Proving the ground-state spin of a seven-site cluster with 13 bonds as the repulsion varies

The seven sites have one orbital each, and the 13 bonds are 1–2–…–7, 1–6, 1–7, 2–5, 3–7, 4–6, 4–7 and 5–7. The Hamiltonian is H = −t Σ hᵢⱼ + U Σ nᵢ↑nᵢ↓, where hᵢⱼ = Σσ (c†ᵢσ cⱼσ + h.c.) hops along a bond. Here t = 1, so energies are in units of t.

E(S) is the finite model's lowest energy with six electrons and total spin S. Which spin is lowest at each point of 8 ≤ U ≤ 24?

Lower bounds are rounded down, intervals where the spin is proved are rounded inwards, and those that contain a crossing outwards. Percentages come from the printed intervals.

The one-electron levels are −3.851, −0.761, −0.618, 0, 1.076, 1.618 and 2.536, so six free electrons close a shell below a gap of 0.618. Values on a grid prove nothing in between, but each E is a minimum of functions linear in U, and so is concave. It therefore lies above the chord through any two lower bounds, between their points, and below the straight line ⟨H(U)⟩ of any one trial state, whose slope is that state's number of doubly occupied sites. The lower bounds below come from verified Cholesky factorizations (the numbers of multiplets are 490 for S = 0 and 588 for S = 1; 1.6 s in all), and the lines from the lowest state at each point, rounded upwards.

U | E(0) ≥ | line above E(0) | E(1) ≥ | line above E(1) | other spins ≥
8 | −5.2223 | −6.9971 + 0.2219U | −5.1477 | −6.8614 + 0.2143U | −4.5793
10 | −4.8422 | −6.4678 + 0.1626U | −4.7869 | −6.3027 + 0.1516U | −4.2720
12 | −4.5587 | −6.0399 + 0.1235U | −4.5261 | −5.8706 + 0.1121U | −4.0550
14 | −4.3404 | −5.6909 + 0.0965U | −4.3300 | −5.5306 + 0.0858U | −3.8954
16 | −4.1677 | −5.403 + 0.0773U | −4.1778 | −5.2583 + 0.0676U | −3.7736
18 | −4.0282 | −5.1628 + 0.0631U | −4.0565 | −5.0363 + 0.0545U | −3.6780
24 | −3.7410 | −4.5521 + 0.0338U | −3.8071 | −4.567 + 0.0317U | −3.4850

The lines above E(1) from U = 18 and 24 meet at U ≈ 20.5833, at a height of −3.9145. The nearest rival chord, under E(0), is at −3.9045 there and clears both ends too, so S = 1 on that whole interval. Between U = 14 and 16, the chord under E(1) minus the line −5.6909 + 0.0965U above E(0) goes from 0.0099 to −0.0309, which gives S = 0 from 14 up to 14.48. Between U = 16 and 14, the chord under E(0) minus the line −5.2583 + 0.0676U above E(1) goes from 0.0090 to −0.0285, which gives S = 1 from 16 down to 15.52. The points were chosen one at a time, each near the middle of a long stretch that was still open. Using every interval's chords and the lines from its two ends, they decide this much:

point added | proved | share of the range left open
8 and 24 | S = 0 on (8, 8.53); S = 1 on (22.93, 24) | 90%
16 | S = 0 on (8, 8.73); S = 1 on (15.86, 16.63) and (20.99, 24) | 72%
12 | S = 0 on (8, 9.11) and (11.01, 12.87); S = 1 on (15.71, 16.63) and (20.99, 24) | 57%
18 | S = 0 on (8, 9.11) and (11.01, 12.87); S = 1 on (15.71, 24) | 30%
14 | S = 0 on (8, 9.11) and (11.01, 14.48); S = 1 on (15.52, 24) | 18%
10 | S = 0 on (8, 14.48); S = 1 on (15.52, 24) | 6.5%

The singlet and the triplet cross somewhere in 14.48 ≤ U ≤ 15.52. At U = 16 their lines' slopes are 0.0773 and 0.0676, so raising U favours the triplet.